First stop band for sound in a laminate of four layers

Longitudinal waves cross an infinite laminate of period 1, obeying −(p u′)′ = λ w u with λ = (2πν)². Its layers have thicknesses d = 0.5, 0.2, 0.1 and 0.2, moduli p = 20, 4, 20 and 4, and densities w = 5, 5, 5 and 5. Bound the frequencies ν₁ and ν₂ at the edges of the first gap.

Bounds are rounded outwards (lower ones down, upper ones up). Percentages come from the printed numbers, and those after “at least” are rounded down.

The edges are the two lowest antiperiodic eigenvalues λⱼ = 1/xⱼ, and by Hadamard's theorem the period's transfer matrix has (2 + tr T)/4 = Π(1 − λxⱼ). A layer with r = d/p, m = wd and φ² = λrm multiplies (u, pu′) by [[cos φ, r sin φ/φ], [−λm sin φ/φ, cos φ]]. The running product T is a power series with exact rational coefficients, shown here cut short and rounded:

through layer | r | m | T₁₁ | T₁₂ | T₂₁ | T₂₂
1 | 0.025 | 2.5 | 1 − 0.03125λ + 0.00016276λ² | 0.025 − 0.00026042λ | −2.5λ + 0.026042λ² | 1 − 0.03125λ + 0.00016276λ²
2 | 0.05 | 1 | 1 − 0.18125λ + 0.0033919λ² | 0.075 − 0.0028646λ | −3.5λ + 0.128125λ² | 1 − 0.08125λ + 0.0015169λ²
3 | 0.005 | 0.5 | 1 − 0.2λ + 0.0042667λ² | 0.08 − 0.0033667λ | −4λ + 0.22333λ² | 1 − 0.12λ + 0.0030667λ²
4 | 0.05 | 1 | 1 − 0.425λ + 0.022204λ² | 0.13 − 0.011783λ | −5λ + 0.53167λ² | 1 − 0.225λ + 0.010204λ²

The full, unrounded product has
(2 + tr T)/4 ≈ 1 − 0.1625 λ + 0.0081020833 λ² − 0.00015526181 λ³ + 1.5752104×10⁻⁶ λ⁴ − 9.8921672×10⁻⁹ λ⁵ + …

The xⱼ are the Green's operator's eigenvalues, all positive, and Newton's identities give its traces sₙ = Σ xⱼⁿ:
s₁ = Σr Σm/4 = 0.13×5/4 = 0.1625
s₂ ≈ 0.1625 s₁ − 0.0081020833 × 2 ≈ 0.010202083
s₃ ≈ 0.1625 s₂ − 0.0081020833 s₁ + 0.00015526181 × 3 ≈ 0.00080703538
s₄ ≈ 0.1625 s₃ − 0.0081020833 s₂ + 0.00015526181 s₁ − 1.5752104×10⁻⁶ × 4 ≈ 6.7414325×10⁻⁵
s₅ ≈ 0.1625 s₄ − 0.0081020833 s₃ + 0.00015526181 s₂ − 1.5752104×10⁻⁶ s₁ + 9.8921672×10⁻⁹ × 5 ≈ 5.7936430×10⁻⁶

Since x₁ ≤ s₁, ν₁ ≥ 0.394 (Lyapunov, Krein). The ratio sₙ/sₙ₋₁ bounds x₁ from below, being a weighted mean of the xⱼ. Likewise the roots of (s₃ − xs₂)(s₅ − xs₄) = (s₄ − xs₃)² are Ritz values, and bound x₁ and x₂ from below. From these s₂ to s₅, x² − 0.1289475x + 0.003592488 ≈ 0, so x₁ ≥ 0.088230 and x₂ ≥ 0.0407. Each leaves less of s₅ for the other: x₁⁵ + x₂⁵ ≤ s₅, with x₂ ≤ x₁, gives x₁ ≤ 0.089310 and x₂ ≤ 0.0538. The exact traces confirm all four. Without rounding, in terms of ν = 1/(2π√x), and ending at other traces, against a true gap of about 0.20182 (uncertified, from the roots of 2 + tr T):

last trace | ν₁ | ν₂ | share of the gap proved
1 | ≥ 0.394 | ≥ 0.558 | none
2 | [0.500, 0.636] | ≥ 0.595 | none
3 | [0.521, 0.566] | ≥ 0.611 | 22.3%
4 | [0.528, 0.548] | [0.632, 1.262] | 41.6%
5 | [0.5325, 0.5359] | [0.686, 0.789] | 74.4%
6 | [0.53354, 0.53382] | [0.725, 0.743] | 94.7%
7 | [0.533631, 0.533651] | [0.7339, 0.7364] | 99.2%
8 | [0.5336380, 0.5336395] | [0.73524, 0.73558] | 99.9%
9 | [0.5336384, 0.5336386] | [0.735427, 0.735474] | 99.98%

Nine traces take 32 ms and forbid 0.5336386 < ν < 0.735427, a band 32% as wide as its central frequency. By their upper bounds, the two edges supply at least 54% and 28% of s₁, and 87% and 12% of s₃. The travel time is Σ√(rm) ≈ 0.2500 + 0.2236 + 0.05000 + 0.2236, so Bragg's condition gives ν ≈ 0.669, inside the gap.